Casimir bounds for Mn₈ as a triple cubane

Sites 1, 2, 7, 8 are Mn⁴⁺ (s = 3/2); sites 3, 4, 5, 6 are Mn³⁺ (s = 2). H = Σ J Sᵢ·Sⱼ over 16 bonds (model values, cm⁻¹):
J = 40 on 1–2, 7–8
J = 20 on 1–3, 1–4, 2–3, 2–4, 5–7, 5–8, 6–7, 6–8
J = −4 on 3–4, 3–5, 3–6, 4–5, 4–6, 5–6
Bound E₀, the lowest of its 160,000 energies, by splitting H into solvable pieces.

Bounds are rounded outwards (lower ones down, upper ones up). Gaps, the slack and its shares come from the printed numbers.

If H is a sum of pieces, E₀ is at least the sum of their lowest eigenvalues. S(A) sums the spins on the sites A, so S(A)² = Σ s(s+1) + 2Σ Sᵢ·Sⱼ. Two such spins of sizes a and b, coupled to c (written a ⊗ b → c), have S(A)·S(B) = [c(c+1) − a(a+1) − b(b+1)]/2. Images are under the 32 symmetries generated by (7 8), (5 6), (3 4), (1 2) and (1 7)(2 8)(3 5)(4 6).

Minimizing each bond, E₀ ≥ −2×40×(3/2)×(3/2 + 1) − 8×20×(3/2)×(2 + 1) − 6×4×2×2 = −1116. That would need S₁·S(2,3,4) = −3.75 − 2×4.5 = −12.75, below its minimum −9.75.

A star is a site with some of its neighbours. A linear program shares the couplings among stars:
  20 S₁·S(2,3,4) ≥ −20×(3/2)×(11/2 + 1) = −195; likewise S₂·S(1,3,4), S₇·S(5,6,8) and S₈·S(5,6,7)
  −4 S₃·S₄ ≥ −4×2×2 = −16; likewise S₅·S₆
  −4 S₃·S₅ ≥ −4×2×2 = −16; likewise S₃·S₆, S₄·S₅ and S₄·S₆
Pairs in several pieces get their full J: 2×20 = 40 on 1–2 (and pairs equivalent by symmetry). So E₀ ≥ −4×195 − 2×16 − 4×16 = −876. No weights do better: ⟨Sᵢ·Sⱼ⟩ = −3.75 on 1–2, 7–8; −3 on 1–3, 1–4, 2–3, 2–4, 5–7, 5–8, 6–7, 6–8; 4 on 3–4, 3–5, 3–6, 4–5, 4–6, 5–6 obeys all such inequalities at this energy. But it makes S(1,2,3)² = 13.5 + 2×(−3.75 − 2×3) = −6, below its minimum 0.

Adding triangles and tetrahedra:
  10 S(1,2,3)² ≥ 0; likewise S(1,2,4)², S(5,7,8)² and S(6,7,8)²
  −4 S₃·S₄ ≥ −4×2×2 = −16; likewise S₅·S₆
  −4 S₃·S₅ ≥ −4×2×2 = −16; likewise S₃·S₆, S₄·S₅ and S₄·S₆
Pairs in several pieces get their full J: 2×20 = 40 on 1–2 (and pairs equivalent by symmetry). Subtract the squares' s(s+1) terms, 80×3.75 + 40×6 = 540. So E₀ ≥ −2×16 − 4×16 − 540 = −636. Bicliques such as S(3,4)·S(1,2,5,6) gain nothing.

S(A)², S(B)² and S(A)·S(B) commute, so mixed pieces are solvable too, bonded or not:
  20 S(1,2)·S(3,4) + 20 S(1,2)² − 2 S(3,4)² is least at 2 ⊗ 4 → 2: 20×(−10) + 20×6 − 2×20 = −120 [2 images]
  −4 S₃·S₅ ≥ −4×2×2 = −16; likewise S₃·S₆, S₄·S₅ and S₄·S₆
Subtract the squares' s(s+1) terms, 80×3.75 − 8×6 = 252. So E₀ ≥ −2×120 − 4×16 − 252 = −556.

Any state's mean energy bounds E₀ from above. A collinear state with 3, 4, 5, 6 down frustrates 1–2, 7–8 and gives −8×60 − 6×16 + 2×90 = −396. In a coupled state Sᵢ acts as gᵢS(A) (projection theorem), with g = 1 at first. Joining A to B adds the energy K times the product S(A)·S(B), where K = Σ J gᵢgⱼ over the bonds between them:
  Align S(3,4) to 4: g = 1/2, inner bonds −4×4 = −16.
  Align S(5,6) to 4: g = 1/2, inner bonds −4×4 = −16.
  S₇ with S₈, 3/2 ⊗ 3/2 → 2: product (6 − 3.75 − 3.75)/2 = −0.75, K = 40, energy −30; g scales by 1/2 and 1/2.
  S₁ with S₂, 3/2 ⊗ 3/2 → 2: product (6 − 3.75 − 3.75)/2 = −0.75, K = 40, energy −30; g scales by 1/2 and 1/2.
  S(1,2) with S(3,4), 2 ⊗ 4 → 2: product (6 − 6 − 20)/2 = −10, K = 4×20×(1/2)×(1/2) = 20, energy −200; g scales by (6 − 10)/6 = −2/3 and 5/3.
  S(5,6) with S(7,8), 4 ⊗ 2 → 2: product (6 − 20 − 6)/2 = −10, K = 4×20×(1/2)×(1/2) = 20, energy −200; g scales by (20 − 10)/6 = 5/3 and −2/3.
  S(1,2,3,4) with S(5,6,7,8), 2 ⊗ 2 → 4: product (20 − 6 − 6)/2 = 4, K = −4×4×(5/6)×(5/6) = −100/9, energy −400/9.
So E₀ ≤ −2×16 − 2×30 − 2×200 − 400/9 = −4828/9, with S = 4.

method | certified E₀ | relative gap to −543.65
16 bonds | ≥ −1116.00 | 105%
+ 120 stars | ≥ −876.00 | 61%
+ 15 triangles and tetrahedra | ≥ −636.00 | 17%
+ 27 bicliques | ≥ −636.00 | 17%
6 pieces as above | ≥ −556.00 | 2.3%
SDP, ⟨O†O⟩ ≥ 0 for O linear in the spins (6 moments, <0.1 s) | ≥ −684.01 | 26%
SDP, O quadratic (53 moments, <0.1 s) | ≥ −546.27 | 0.48%
collinear | ≤ −396.00 | 27%
coupled | ≤ −536.44 | 1.3%
matrix-product state (25 multiplets kept, S = 4, 2 s) | ≤ −543.65 | 0

Uncertified ⟨Sᵢ·Sⱼ⟩, averaged over images, in the matrix-product state (coupled state in brackets): −0.75 (−0.75) on 1–2, −2.47 (−2.50) on 1–3, 4.00 (4.00) on 3–4, 3.50 (2.78) on 3–5. The last split's slack, −543.65 + 556 = 12.35, divides among its pieces by how far their means in that state (from unrounded correlations) exceed their minima:
piece | mean | minimum | share with images
−4 S₃·S₅ | −14.01 | −16 | 64%
20 S(1,2)·S(3,4) + 20 S(1,2)² − 2 S(3,4)² | −117.82 | −120 | 35%
Rounding makes the shares total 99%.